The head of the 2 ← 0 band of ¹²⁰Sn¹H⁻

For the ³Σ⁻ state of ¹²⁰Sn¹H⁻, with electron spin ignored, let ρ = r/(1.801 Å) > 0 be the scaled bond length and z = 1 − 1/ρ. At rotational quantum number J, in cm⁻¹,

H_J = 5.2(−d²/dρ² + J(J + 1)/ρ²) + V, V = 115700z² − 73000z³ − 96000z⁴ − 62000z⁵ + 550000z⁶.

The constant B = 5.2 belongs to the reduced mass 0.99942 u. V was fitted to CCSD(T)/def2-TZVPPD energies from 1.49 to 2.50 Å (rms error 3 cm⁻¹ about its unrounded minimum) and made to keep a single well outside that range; the rounded numbers define H_J.

Its eigenvalues are E(v, J), v = 0, 1, …. The R branch has lines R(J) = E(2, J + 1) − E(0, J). Find a J at which they stop rising and turn back, and prove it. All claims are about this model, not about experiment.

Bounds, including derived ones, are rounded outwards (lower ones down, upper ones up). Widths come from the rounded bounds, not all of which are printed.

An uncertified grid solution has rotational constants B₀ = 5.1137 and B₂ = 4.7685. With m = J + 1 the lines are then near 2893.89 + 9.8822m − 0.3452m², highest at J ≈ 13.3. The centrifugal term −4Dm³, with D = 5.2²/115700 = 0.000234, moves this to 12.6, and the grid's own lines peak at J = 13. A proof needs opposite signs for

R(13) − R(12) = E(2, 14) − E(2, 13) − E(0, 13) + E(0, 12),
R(14) − R(13) = E(2, 15) − E(2, 14) − E(0, 14) + E(0, 13).

Upper bounds alone decide neither. Sharp lower bounds up to v = 2 need a rough one on v = 3. Sturm's theorem gives V ≥ 80000z² on z < 1. This Kratzer potential has the exact levels 80000·(1 − g/n²), with g = 80000/5.2 = 15384.6154 and n = v + ½ + √(g + (J + ½)²). Hence E(3, 12) ≥ 5070 (n = 128.163007), E(3, 13) ≥ 5192 (n = 128.267245), E(3, 14) ≥ 5323 (n = 128.379403) and E(3, 15) ≥ 5462 (n = 128.499462).

At J = 14, the 3 functions ρ^(143.7 + k) exp(−138ρ), k = 0, 1, 2, have Ritz values θ = 1831.05, 3277.13, 4655.41, rounded up. The residuals (H − θᵢ)φᵢ of the Ritz vectors have the Gram matrix

G ≈ [1636.6, −1203.9, 1070.1; −1203.9, 6596.2, −4189.6; 1070.1, −4189.6, 14363].

The distances to 5323 are d = 3492.0, 2045.9, 667.59. Lehmann's lower bounds are the eigenvalues of the matrix form of Temple's formula,

θᵢδᵢⱼ − Gᵢⱼ/√(dᵢdⱼ) ≈ [1830.58, 0.45, −0.70; 0.45, 3273.90, 3.58; −0.70, 3.58, 4633.89],

namely E(0, 14) ≥ 1830.57, E(1, 14) ≥ 3273.88 and E(2, 14) ≥ 4633.90.

The table's first two rows take their upper bounds from ρ^143.7 to ρ^145.7, times exp(−138ρ), and each later row adds one power at either end. Widths of enclosures are relative to 2B = 10.4, the spacing of lines near the band's origin. Bounds that are not printed are kept to 6 decimals. Lehmann's times leave out optimizing the Kratzer potential and the exponents.

lower bounds | width of E(0, 14) | width of E(2, 14) | R(13) − R(12) | R(14) − R(13) | time
Kratzer | 1190% | 4900% | [−634, 637] | [−632, 634] | 100 ms
Lehmann, 3 functions | 4.6% | 207% | [−23, 22] | [−25, 23] | 20 ms
Lehmann, 5 functions | 0.0094% | 173% | [−18, 19] | [−19, 18] | 20 ms
Lehmann, 7 functions | 0.00015% | 0.32% | [0.039, 0.113] | [−0.721, −0.657] | 30 ms
Lehmann, 9 functions | 9.6×10⁻⁶% | 0.089% | [0.063, 0.082] | [−0.702, −0.681] | 40 ms
Lehmann, 11 functions | 9.6×10⁻⁶% | 0.00066% | [0.07270, 0.07287] | [−0.69111, −0.69098] | 50 ms

Both signs are first decided with 7 functions. The last row gives

J | E(0, J) | E(2, J + 1) | R(J)
12 | [1559.152832, 1559.152833] | [4521.192962, 4521.193048] | [2962.040129, 2962.040216]
13 | [1690.071358, 1690.071359] | [4652.184279, 4652.184348] | [2962.11292, 2962.11299]
14 | [1830.709511, 1830.709512] | [4792.131393, 4792.131447] | [2961.421881, 2961.421936]

So the R branch of ¹²⁰Sn¹H⁻ turns back at J = 13, about 68.2 cm⁻¹ above the band's origin. Both estimates name the right line.

Gaps and ratios use the printed bounds unless stated. Intermediate decimals and uncertified values are each rounded from full precision, but the formula for the lines and both estimates of J use the printed constants.